The third gap of the optical superlattice 4 cos 4x − 4 cos 6x

An atom on the infinite line has H = −d²/dx² + V with V = 4 cos 4x − 4 cos 6x, of period π, in recoil units. Bound the gap between bands 3 and 4.

Bounds are rounded outwards (lower ones down, upper ones up). Percentages, and bounds on the gap for this V, come from the printed numbers.

V is even, so by Floquet theory gap n lies between the levels aₙ and bₙ that grow out of cos nx and sin nx. Here they are a₃ and b₃, of antiperiod π. Subdividing the period proves V ≥ v = −6.54, against −8 from the amplitudes alone.

a₃ is the second level among cos x, cos 3x, cos 5x, …, where
V cos x = 2 cos 3x − 2 cos 7x
V cos 3x = 2 cos x − 2 cos 3x + 2 cos 7x − 2 cos 9x
V cos 5x = 2 cos 9x − 2 cos 11x
Twice the mean of f(H − E)g, for f and g up to cos 5x, is the matrix

  [1 − E, 2, 0]
  [2, 7 − E, 0]
  [0, 0, 25 − E]

At E = 7.61 its pivots in Gaussian elimination (exact in sign) are −6.61, −0.00486 and 17.4. As two are negative, min–max gives a₃ < 7.61. On the omitted waves H − E ≥ q² + v − E, where q ≥ 7 is the wave number. So the Schur complement is at least the matrix minus Σ uuᵀ/(q² + v − E), with u each wave's column of couplings. For the lower bound take E = 7.5:

omitted | u | denominator
cos 7x | (−2, 2, 0) | 49 − 6.54 − 7.5 = 34.96
cos 9x | (0, −2, 2) | 81 − 6.54 − 7.5 = 66.96
cos 11x | (0, 0, −2) | 121 − 6.54 − 7.5 = 106.96

The entries that change are
(1, 1): −6.5 − 4/34.96 ≈ −6.61442
(1, 2): 2 + 4/34.96 ≈ 2.11442
(2, 2): −0.5 − 4/34.96 − 4/66.96 ≈ −0.67415
(2, 3): 0 + 4/66.96 ≈ 0.05974
(3, 3): 17.5 − 4/66.96 − 4/106.96 ≈ 17.40287

The pivots become −6.61, 0.00176 and 15.4. As only one is negative, a₃ ≥ 7.5.

b₃ is the second level among sin x, sin 3x, sin 5x, …, where
V sin x = −2 sin 3x + 4 sin 5x − 2 sin 7x
V sin 3x = −2 sin x + 2 sin 3x + 2 sin 7x − 2 sin 9x
V sin 5x = 4 sin x + 2 sin 9x − 2 sin 11x
Up to sin 5x the matrix is

  [1 − E, −2, 4]
  [−2, 11 − E, 0]
  [4, 0, 25 − E]

At E = 11.35 its pivots are −10.4, 0.0365 and −1.18. As two are negative, b₃ < 11.35. For the lower bound take E = 11.12:

omitted | u | denominator
sin 7x | (−2, 2, 0) | 49 − 6.54 − 11.12 = 31.34
sin 9x | (0, −2, 2) | 81 − 6.54 − 11.12 = 63.34
sin 11x | (0, 0, −2) | 121 − 6.54 − 11.12 = 103.34

The entries that change are
(1, 1): −10.12 − 4/31.34 ≈ −10.2476
(1, 2): −2 + 4/31.34 ≈ −1.8724
(2, 2): −0.12 − 4/31.34 − 4/63.34 ≈ −0.3108
(2, 3): 0 + 4/63.34 ≈ 0.0632
(3, 3): 13.88 − 4/63.34 − 4/103.34 ≈ 13.7781

The pivots become −10.2, 0.0313 and 1.11. As only one is negative, b₃ ≥ 11.12.

So 3.51 ≤ b₃ − a₃ ≤ 3.85. With other numbers of waves in each sector:

waves | a₃ | b₃ | uncertainty/gap | time
2 | [7.50, 7.61] | [11.09, 11.39] | 11% | 2 ms
3 | [7.50, 7.61] | [11.12, 11.35] | 9.3% | 2 ms
4 | [7.508, 7.564] | [11.150, 11.207] | 3.1% | 2 ms
5 | [7.51372, 7.51386] | [11.15583, 11.15648] | 0.022% | 2 ms
6 | [7.513724, 7.513822] | [11.15585, 11.15608] | 0.0090% | 2 ms
7 | [7.513727, 7.513740] | [11.155867, 11.155880] | 0.00071% | 2 ms

The gap therefore lies in [3.642127, 3.642153]. Against b₃ ≈ 11.1559, the upper bound from three waves, 11.3473, is 0.1914 too high and the lower one, 11.1221, is 0.0338 too low. Using the smallest denominator throughout would leave it 0.0909 too low. Aronszajn's projection of V − v on the same waves leaves it 0.0274 too low.

Perturbatively, a₃ − b₃ is about twice the amplitude for scattering from wave number −3 to 3. Keeping only forward steps:
−3 → 3: −2
Twice that is about −4.00, which is 1.10 times the true value.

Changing one amplitude:

amplitude of cos 6x | a₃ − b₃
4 | [3.64, 3.65]
0 | 0, as the period shortens
−2 | [−1.83, −1.82]
−4 | [−3.65, −3.64]
−8 | [−7.25, −7.24]
−12 | [−10.9, −10.8]